Building a superpotential for a Coulomb centre inside an attractive shell in two dimensions, one function at a time

In the continuum in two dimensions, H = −½∇² + V(r) in atomic units, with V(r) = −1/r − e^(−(r − 3)²). Bound the lowest level E with m = 0 and with |m| = 1 by factorizing H. Errors are relative to the binding energy.

Bounds are rounded outwards (lower ones down, upper ones up). Errors come from the printed numbers, unless stated otherwise.

For m = 0 and any φ(r), let A = d/dr − 1/(2r) + φ. On reduced radial functions H = ½A†A + L, where L = V + ½(φ′ + φ/r − φ²), so E ≥ inf L (Barta), as A†A ≥ 0. If the solution of Au = 0 has a finite norm and energy, it gives the upper bound ⟨L⟩. Maximizing inf L is a convex problem. Of 27 candidate terms, each step adds the one that does best and can be rounded and proved in interval arithmetic, with near ties going to the shorter formula. A few of the others, picked by rank, are compared with it, using unrounded and uncertified optima. The tables give each step's bounds, L at a few radii, and the time to round and prove the lower bound. Errors are measured from the middle of the node count's interval.

1. Alone, 1/(2 + r) leaves an error of 22%. Using e^(−0.5r) instead would make it 1.1 times as large, and using a constant instead would make it 2.3 times as large. With φ = 4.5/(2 + r), L = −1/r + 2.25/(r(2 + r)) − 12.375/(2 + r)² − e^(−(r − 3)²) ≥ −2.46, tightest at r ≈ 0.22. Here u = √r (2 + r)^(−9/2).
2. Adding r e^(−0.25r²) removes 92% of the error. That gain would be 96% as large with r/(1 + r²), 74% with r/√(1 + r²) and under 1% with 1/√r. With φ = 4.1/(2 + r) + 0.76r e^(−0.25r²), L = −1/r + 2.05/(r(2 + r)) − 10.455/(2 + r)² + 0.76e^(−0.25r²) − 0.19r²e^(−0.25r²) − 3.116r e^(−0.25r²)/(2 + r) − e^(−(r − 3)²) − 0.2888r²e^(−0.5r²) ≥ −2.049, tightest at r ≈ 0.19 and 2.6. Here u = √r (2 + r)^(−4.1) exp(1.52e^(−0.25r²)).
3. Adding e^(−5r) removes 74% of the error. That gain would be 99% as large with r e^(−r), 47% with r e^(−r²) and under 1% with 1/√r. With φ = 4.15/(2 + r) + 0.705r e^(−0.25r²) − 0.075e^(−5r), φ′ = −4.15/(2 + r)² + 0.3525(2 − r²)e^(−0.25r²) + 0.375e^(−5r) and L ≥ −2.0207, tightest at r ≈ 0.26 and 2.6.
4. Adding r e^(−5r) removes 56% of the error. That gain would be 88% as large with r/√(0.01 + r²). With φ = 4.2/(2 + r) + 0.679r e^(−0.25r²) − 0.0999e^(−5r) − 0.145r e^(−5r), φ′ = −4.2/(2 + r)² + 0.3395(2 − r²)e^(−0.25r²) + 0.4995e^(−5r) + 0.145(5r − 1)e^(−5r) and L ≥ −2.0152, tightest at r ≈ 0.16 and 0.72.

A validated node count gives −2.010953 < E < −2.010952.
step | lower | error | upper | error | L(0.03) | L(0.17) | L(0.43) | L(0.87) | L(2) | time
1 | −2.46 | 22% | −1.963 | 2.4% | 0.61 | −2.41 | −2.27 | −1.76 | −1.36 | 8 ms
2 | −2.049 | 1.9% | −2.01017 | 0.039% | −1.495 | −2.047 | −2.019 | −2.030 | −1.995 | 20 ms
3 | −2.0207 | 0.48% | −2.01013 | 0.041% | −1.9764 | −2.0165 | −2.0159 | −2.0125 | −1.9491 | 60 ms
4 | −2.0152 | 0.21% | −2.01010 | 0.042% | −2.0144 | −2.0150 | −2.0142 | −2.0138 | −1.9372 | 70 ms

Refitting without one term multiplies the final unrounded error by 150 (1/(2 + r)), 23 (r e^(−0.25r²)), 6.4 (e^(−5r)) and 2.3 (r e^(−5r)). At step 2 the dual optimum (uncertified), the lowest-energy distribution that these terms can't rule out, puts probabilities 0.5471 and 0.4529 at r ≈ 0.1845 and 2.584. Its ⟨r⟩ ≈ 1.27 and ⟨V⟩ ≈ −3.52 compare with the true 0.515 and −3.96.

For |m| = 1, L = V + ½(φ′ + 3φ/r − φ²).

1. Alone, a constant leaves an error of 57%. Using 1/(10 + r) instead would make it about the same, and using e^(−0.1r) instead would make it about the same. With φ = 0.7, L = 0.05/r − 0.245 − e^(−(r − 3)²) ≥ −1.229, tightest at r ≈ 3.0. Here u = r^(3/2) exp(−0.7r).
2. Adding r e^(−0.25r²) removes 40% of the error. That gain would be 55% as large with r e^(−0.5r). With φ = 1 − r e^(−0.25r²), L = 0.5/r − 0.5 − 2e^(−0.25r²) + r e^(−0.25r²) + 0.25r²e^(−0.25r²) − e^(−(r − 3)²) − 0.5r²e^(−0.5r²) ≥ −1.052, tightest at r ≈ 0.67 and 3.1. Here u = r^(3/2) exp(−r − 2e^(−0.25r²)).
3. Adding r e^(−r²) removes 25% of the error. That gain would be 89% as large with r e^(−r). With φ = 1 − 1.3r e^(−0.25r²) + 2r e^(−r²), L = 0.5/r − 0.5 − 2.6e^(−0.25r²) + 1.3r e^(−0.25r²) + 0.325r²e^(−0.25r²) − e^(−(r − 3)²) − 0.845r²e^(−0.5r²) + 4e^(−r²) − 2r e^(−r²) − 2r²e^(−r²) + 2.6r²e^(−1.25r²) − 2r²e^(−2r²) ≥ −0.985, tightest at r ≈ 1.3 and 3.1.

A validated node count gives −0.7844 < E < −0.7843.
step | lower | error | upper | error | L(0.8) | L(2) | L(2.9) | L(3.7) | L(5) | time
1 | −1.229 | 57% | −0.655 | 16% | −0.190 | −0.588 | −1.218 | −0.844 | −0.253 | 10 ms
2 | −1.052 | 34% | −0.758 | 3.4% | −1.002 | −0.521 | −1.014 | −0.818 | −0.401 | 20 ms
3 | −0.985 | 26% | −0.757 | 3.5% | −0.445 | −0.676 | −0.950 | −0.773 | −0.395 | 40 ms

At step 3 the dual optimum (uncertified), the lowest-energy distribution that these terms can't rule out, puts probabilities 0.224 and 0.776 at r ≈ 1.24 and 3.16. Its ⟨r⟩ ≈ 2.73 and ⟨V⟩ ≈ −1.19 compare with the true 2.87 and −1.05.

These factorizations alone put the excitation energy between 1.02 and 1.26.